Ground-state bootstrap of a soft mode with two components

On the whole of ℝ², with ħ = 1, H = ½(p_x² + p_y²) + V and
  V = −(x² + y²) + (x² + y²)² + x²y² − 0.5(x³ − 3xy²) + 0.5x².
Bound the ground energy E₀ on both sides.

Bounds, including derived ones, are rounded outwards (lower ones down, upper ones up). Widths, growth factors and percentages come from the printed numbers, and keep two significant digits.

Expanded, V = x⁴ + 3x²y² + y⁴ − 0.5x³ + 1.5xy² − 0.5x² − y². The ground state is invariant under y → −y. The partial derivatives of V are
  V_x = 4x³ + 6xy² − 1.5x² + 1.5y² − x
  V_y = 6x²y + 4y³ + 3xy − 2y
Stationarity, ⟨[H, O]⟩ = 0, gives
  O = xp_x: ⟨p_x²⟩ = 4⟨x⁴⟩ + 6⟨x²y²⟩ − 1.5⟨x³⟩ + 1.5⟨xy²⟩ − ⟨x²⟩
  O = yp_y: ⟨p_y²⟩ = 6⟨x²y²⟩ + 4⟨y⁴⟩ + 3⟨xy²⟩ − 2⟨y²⟩
  O = p_x: 4⟨x³⟩ + 6⟨xy²⟩ − 1.5⟨x²⟩ + 1.5⟨y²⟩ − ⟨x⟩ = 0
So E₀ = ⟨ε⟩, with ε = 3x⁴ + 9x²y² + 3y⁴ − 1.25x³ + 3.75xy² − x² − 2y².

Every state has ⟨O†O⟩ ≥ 0, and the ground state also has ⟨O†[H, O]⟩ ≥ 0, as O cannot lower its energy. For O = ∂_x + W, with a polynomial W, these are ⟨P⟩ ≥ 0 and ⟨N⟩ ≥ 0, where
  P = xV_x + W² − W_x, N = ½V_xx − 2WV_x + 0.5|∇W|², and likewise in the other variables.

From below:
  O = ∂_x + 0.3 + 1.5x − 0.4x² − 0.2y²: P₁ = 4.16x⁴ + 6.16x²y² + 0.04y⁴ − 2.7x³ + 0.9xy² + 1.01x² − 0.12y² + 1.7x − 1.41
  O = ∂_y + 1.1y + 1.4xy: P₂ = 7.96x²y² + 4y⁴ + 6.08xy² − 0.79y² − 1.4x − 1.1
  ε − 0.5P₁ − 0.5P₂ = 0.92x⁴ + 1.94x²y² + 0.98y⁴ + 0.1x³ + 0.26xy² − 1.505x² − 1.545y² − 0.15x + 1.255
This equals 0.56 + 0.281x²y² + vᵀGv, where the positive pivots of G's Gaussian elimination show that it is a sum of squares:
  v = (y², x², x, 1), G = [0.98, 0.8295, 0.13, −0.7725; 0.8295, 0.92, 0.05, −0.774; 0.13, 0.05, 0.043, −0.075; −0.7725, −0.774, −0.075, 0.695], pivots ≈ 0.98, 0.22, 0.0092, 0.016
Hence E₀ ≥ 0.56.

From above:
  O = ∂_x + 3.1x: N₃ = −24.8x⁴ − 37.2x²y² + 9.3x³ − 9.3xy² + 12.2x² + 3y² − 1.5x + 4.305
  O = ∂_y + 3y: N₄ = −36x²y² − 24y⁴ − 18xy² + 3x² + 18y² + 1.5x + 3.5
  −ε − 0.15N₃ − 0.14N₄ + 0.03V_x = 0.72x⁴ + 1.62x²y² + 0.36y⁴ − 0.025x³ + 0.345xy² − 1.295x² − 0.925y² − 0.015x − 1.13575
This equals −1.8 + Σ vᵀGv:
  v = (y², x², x, 1), G = [0.36, 0.485, 0.0125, −0.4835; 0.485, 0.72, −0.0125, −0.67; 0.0125, −0.0125, 0.045, −0.0075; −0.4835, −0.67, −0.0075, 0.66425], pivots ≈ 0.36, 0.067, 0.032, 0.0096
  v = (xy, y), G = [0.65, 0.16; 0.16, 0.042], pivots ≈ 0.65, 0.0026
Hence E₀ ≤ 1.8.

Give weight 1 to x and y and weight 2 to each momentum. Both conditions, for all O up to a total weight, and stationarity, for products of two such O, form a semidefinite program in the moments. Its least and greatest ⟨H⟩ bound E₀, and its duals are checked exactly. The width between the bounds is relative to the zero-point energy, E₀ − min V ≈ 1.48.

constraints | free moments | lower | upper | width | seconds
⟨V⟩ with position moments only | 8 | −0.3732 | none | — | 0.02
weight 2, without ⟨O†[H, O]⟩ ≥ 0 | 7 | 0.64 | none | — | 0.02
weight 2 (8 operators) | 10 | 0.64 | 1.74 | 0.74 | 0.04
weight 3 (16 operators) | 20 | 1.100 | 1.22 | 0.081 | 0.07
weight 4 (30 operators) | 30 | 1.111747 | 1.1147 | 0.0020 | 0.2
weight 5 (50 operators) | 48 | 1.11183120 | 1.1118390 | 5.3×10⁻⁶ | 0.7
weight 6 (80 operators) | 65 | 1.11183147 | 1.11183154 | 4.7×10⁻⁸ | 2

Trial states give E₀ ≤ 1.143 (Hartree product) and E₀ ≤ 1.11183148 (44 oscillator states a variable). The bootstrap's upper bound passes the first at weight 4.

With constraints left out at weight 4, each bound's distance from the opposite end of the best interval, [1.11183147, 1.11183148], grows by the factor in brackets:

restriction | lower | upper
no O above weight 2 mixes variables | 1.082 (×350) | 1.26 (×52)
⟨O†O⟩ only without momenta | 0.83 (×3300) | 1.33 (×76)
⟨O†[H, O]⟩ ≥ 0 only to weight 3, stationarity kept | 1.1033 (×100) | 1.22 (×38)
⟨O†O⟩ only to weight 3 | 1.1055 (×75) | 1.164 (×18)
no O of weight 4 acts on x | 1.1075 (×51) | 1.174 (×22)

The same constraints bound other means. The further columns are uncertified.

mean of | certified at weight 4 | a loose optimum at weight 2, without ⟨O†[H, O]⟩ ≥ 0 | Hartree product state
x | [−0.0080, −0.0056] | −0.034 | −0.030
x² | [0.2720, 0.2736] | 0.33 | 0.26
y² | [0.3148, 0.3181] | 0.49 | 0.31
x²y² | [0.07501, 0.07558] | 0.020 | 0.080
x⁴ | [0.20649, 0.20747] | 0.26 | 0.19
p_x² | [0.9577, 0.9608] | 0.77 | 0.98

The variance of y is at least 0.314, so the dipole sum rule makes its polarizability at least 4 × 0.314² ≥ 0.394. A Gaussian with variances 0.26 and 0.29, centred at (−0.01, 0), gives E₀ ≤ 1.1729, above the best upper bound by 4.1% of the zero-point energy. The harmonic approximation min V + ½Σω, with min V ≈ −0.373 and ω ≈ 2.05, 2.20, gives 1.752, which is provably too high.